NH₄¹⁰⁺ as a centred square: a two-sided bound from Temple's inequality, with the next level bounded by Sturmians

An electron moves around these fixed nuclei, with positions (x, y, z) in bohr:
  1: charge 7 at (0, 0, 0)
  2: charge 1 at (0.28, 0, 0)
  3: charge 1 at (0, 0.28, 0)
  4: charge 1 at (−0.28, 0, 0)
  5: charge 1 at (0, −0.28, 0)
E is the ground-state energy. In atomic units, without the constant repulsion between the nuclei, H = −∇²/2 + V, where V is the sum over the nuclei of −(charge)/(distance from the nucleus). Write Δ for ∇².
A variational calculation with many Gaussians gives E ≈ −38.109 (computed). It guides the search, but the proof does not rely on it. The task is to bound E from both sides, without a basis set. Proved bounds are rounded outwards at each step, and the window comes from the printed bounds.

Let E₁ be the next level among states that are even in x, y and z, as the lowest one is. On these states (H − E)(H − E₁) ≥ 0, as no level lies between. For a trial state with mean ⟨H⟩ < E₁ and variance σ² = ⟨H²⟩ − ⟨H⟩², that gives
  ⟨H⟩ − σ²/(E₁ − ⟨H⟩) ≤ E ≤ ⟨H⟩ (Temple's inequality).
E₁ may be replaced by a proved lower bound that is still above ⟨H⟩, but not by a variational estimate, which is too high. So first bound E₁ from below.

Let T = (k² − ∇²)/2. By the Birman–Schwinger principle, H has as many levels below −k²/2 as −kT⁻¹V has eigenvalues above k. For one nucleus of charge Z, that operator's eigenvalues are Z/n, and its eigenfunctions are the Sturmians of shell n, which are hydrogen-like orbitals that all have the exponent k. Keep the shells n ≤ N on each nucleus, and raise its other eigenvalues to Z/(N + 1). In the inner product ⟨f|T|g⟩, that gives
  −kT⁻¹V ≤ C + F,
where the number C is the sum of Z/(N + 1) over the nuclei, and F is the sum of Z(1/n − 1/(N + 1)) times the projection on each shell that is kept. F has finite rank, so its eigenvalues are those of a small matrix of the Sturmians' overlaps. These are polynomials times exponentials, such as (1 + kR) exp(−kR) for two 1s Sturmians a distance R apart. If C plus F's second largest eigenvalue on these states is at most k, then E₁ ≥ −k²/2. Each step tries one more shell on each group of nuclei, up to N = 3, and keeps the best if it gains enough. Here are the smallest such k, rounded up, as shells are added, where N is listed for the groups of nuclei {1} and {2, 3, 4, 5}:
  N | size of the matrix | C | k | F's two largest eigenvalues | −k²/2, rounded down
  1, 1 | 3 | 5.500 | 5.83 | 4.084, 0.326 | −17
  2, 1 | 4 | 4.333 | 5.73 | 5.265, 1.389 | −17
  1, 2 | 7 | 4.833 | 5.25 | 4.742, 0.414 | −14 (kept)
One more step, not shown, raises the bound by less than 5% of its distance from the computed E, so it is not kept. At k = 5.25, the condition was verified in interval arithmetic, which proves E₁ ≥ −14.

Terms that are alike share a coefficient, and are written as sums:
  Σ is over all the nuclei
  Σ_A is over nucleus 1
  Σ_K is over the pairs (1, 2), (1, 3), (1, 4) and (1, 5), 0.28 apart
  Σ_L is over the pairs (2, 3), (2, 5), (3, 4) and (4, 5), 0.40 apart
Inside a sum, a is the electron's distance from the first nucleus and b from the second. So |∇a| = 1 and Δa = 2/a, and c = ∇a·∇b is the cosine of the angle between the directions to the two nuclei. Also r² = x² + y² + z².

Now take ψ = P, with P a combination of Slater-like functions, so that Hψ = VP − ΔP/2. The variance is the mean square of Hψ/ψ − ⟨H⟩, the deviation of the local energy. The tables of regions show where that is large, but do not steer the search. Each round scans a fixed list of functions, with exponents and constants sized from the variational calculation, skipping any that are nearly combinations of those in use. Of the candidates that do not raise ⟨H⟩ too far, it keeps the one that gives the least σ². The others shown are sampled afterwards, favouring a low σ² or ⟨H⟩ but leaving out near-ties with the one kept. These rounds are only computed, and the last state is then treated rigorously.

Using the computed E, draw an exponent at random near 0.9√(−2E), and round it. Start with equal orbitals on all the nuclei, P = Σ(exp(−7.7a)).
Then ⟨H⟩ ≈ −29.6 and σ² ≈ 1000. Temple's correction is about 1000/16 ≈ 63.

Round 1. The variance comes from these regions:
  region | probability | share of σ² | mean deviation there
  within 0.1 of nucleus 1 | 5% | 11% | −44
  within 0.1 of nucleus 2, 3, 4 or 5 | 12% | 77% | 50
  in between | 72% | 12% | −5
  over 0.3 from every nucleus | 11% | under 0.5% | −4
Some of the candidates have these Laplacians:
  f = Σ_L((a − b) exp(−7.7a) + (b − a) exp(−7.7b)), Δf = Σ_L((2/a − 15.4(a − b)/a − 2/b + 15.4(c − 1) + 59.29(a − b)) exp(−7.7a) + (−2/a + 2/b − 15.4(b − a)/b + 15.4(c − 1) + 59.29(b − a)) exp(−7.7b)).
  f = Σ_A(exp(−7.7a)), Δf = Σ_A((59.29 − 15.4/a) exp(−7.7a)).
  f = Σ_K(b exp(−7.7a)), Δf = Σ_K((2/b − 15.4b/a + 59.29b − 15.4c) exp(−7.7a)).
With the coefficients that minimize σ² for each of the 83 candidates, the results include:
  function | its coefficient | ⟨H⟩ | σ²
  Σ_L((a − b) exp(−7.7a) + (b − a) exp(−7.7b)) | 0.97 | −35.34 | 176
  Σ_A(exp(−7.7a)) | 29 | −38.05 | 17.3
  z² exp(−7.7√(0.03 + r²))/(0.03 + r²) | 5.8 | −30.42 | 902
  Σ_K(b exp(−7.7a)) | 21 | −36.99 | 42.4
Keep Σ_A(exp(−7.7a)). Rounded, P = Σ(exp(−7.7a)) + 30 Σ_A(exp(−7.7a)).
Then ⟨H⟩ ≈ −38.05 and σ² ≈ 17. Temple's correction is about 17/24 ≈ 0.71.

Round 2. The variance comes from these regions:
  region | probability | share of σ² | mean deviation there
  within 0.1 of nucleus 1 | 19% | 73% | 4
  within 0.1 of nucleus 2, 3, 4 or 5 | 4% | 10% | within ±0.5
  in between | 71% | 15% | −1.2
  over 0.3 from every nucleus | 6% | 2% | 2.0
Some of the candidates have these Laplacians:
  f = Σ_K(b² exp(−7.7a)), Δf = Σ_K((6 − 15.4b²/a + 59.29b² − 30.8bc) exp(−7.7a)).
  f = exp(−15√(0.1 + r²)), Δf = (225r²/(0.1 + r²) + 15r²/((0.1 + r²)√(0.1 + r²)) − 45/√(0.1 + r²)) exp(−15√(0.1 + r²)).
  f = Σ_L(exp(−6.16a − 1.54b) + exp(−1.54a − 6.16b)), Δf = Σ_L((−12.32/a − 3.08/b + 2.3716(17 + 8c)) exp(−6.16a − 1.54b) + (−3.08/a − 12.32/b + 2.3716(17 + 8c)) exp(−1.54a − 6.16b)).
  f = Σ_K(exp(−6.16a − 1.54b)), Δf = Σ_K((−12.32/a − 3.08/b + 2.3716(17 + 8c)) exp(−6.16a − 1.54b)).
  f = Σ_L(ab exp(−7.5a − 7.5b)), Δf = Σ_L((2a/b + 2b/a − 15a(2 + c) − 15b(2 + c) + 2c + 112.5ab(1 + c)) exp(−7.5a − 7.5b)).
  f = r² exp(−7.7√(0.03 + r²)), Δf = (6 + 59.29r⁴/(0.03 + r²) + 7.7r⁴/((0.03 + r²)√(0.03 + r²)) − 53.9r²/√(0.03 + r²)) exp(−7.7√(0.03 + r²)).
With the coefficients that minimize σ² for each of the 81 candidates, the results include:
  function | its coefficient | ⟨H⟩ | σ²
  Σ_K(b² exp(−7.7a)) | 4.2 | −38.007 | 16.6
  exp(−15√(0.1 + r²)) | 330 | −38.095 | 1.71
  Σ_L(exp(−6.16a − 1.54b) + exp(−1.54a − 6.16b)) | −1.4 | −38.013 | 5.63
  Σ_K(exp(−6.16a − 1.54b)) | 11 | −38.079 | 1.05
  Σ_L(ab exp(−7.5a − 7.5b)) | 130 | −38.011 | 8.32
  r² exp(−7.7√(0.03 + r²)) | no gain (meaning under about 1%)
Keep Σ_K(exp(−6.16a − 1.54b)). Rounded, P = Σ(exp(−7.7a)) + 40 Σ_A(exp(−7.7a)) + 11 Σ_K(exp(−6.16a − 1.54b)).
Then ⟨H⟩ ≈ −38.080 and σ² ≈ 1.1. Temple's correction is about 1.1/24 ≈ 0.046.
One more round finds a smaller σ², but it is below the search's preset floor on σ², so that state is not kept, and the search stops.

For the last state kept, integration with interval arithmetic on boxes, with separate bounds at the nuclei and far away, gives −38.0817 ≤ ⟨H⟩ ≤ −38.0787 and σ² ≤ 1.08. Temple's correction is at most 1.08/24.0 ≤ 0.0450, which proves −38.1267 ≤ E ≤ −38.0787, a window of 0.048.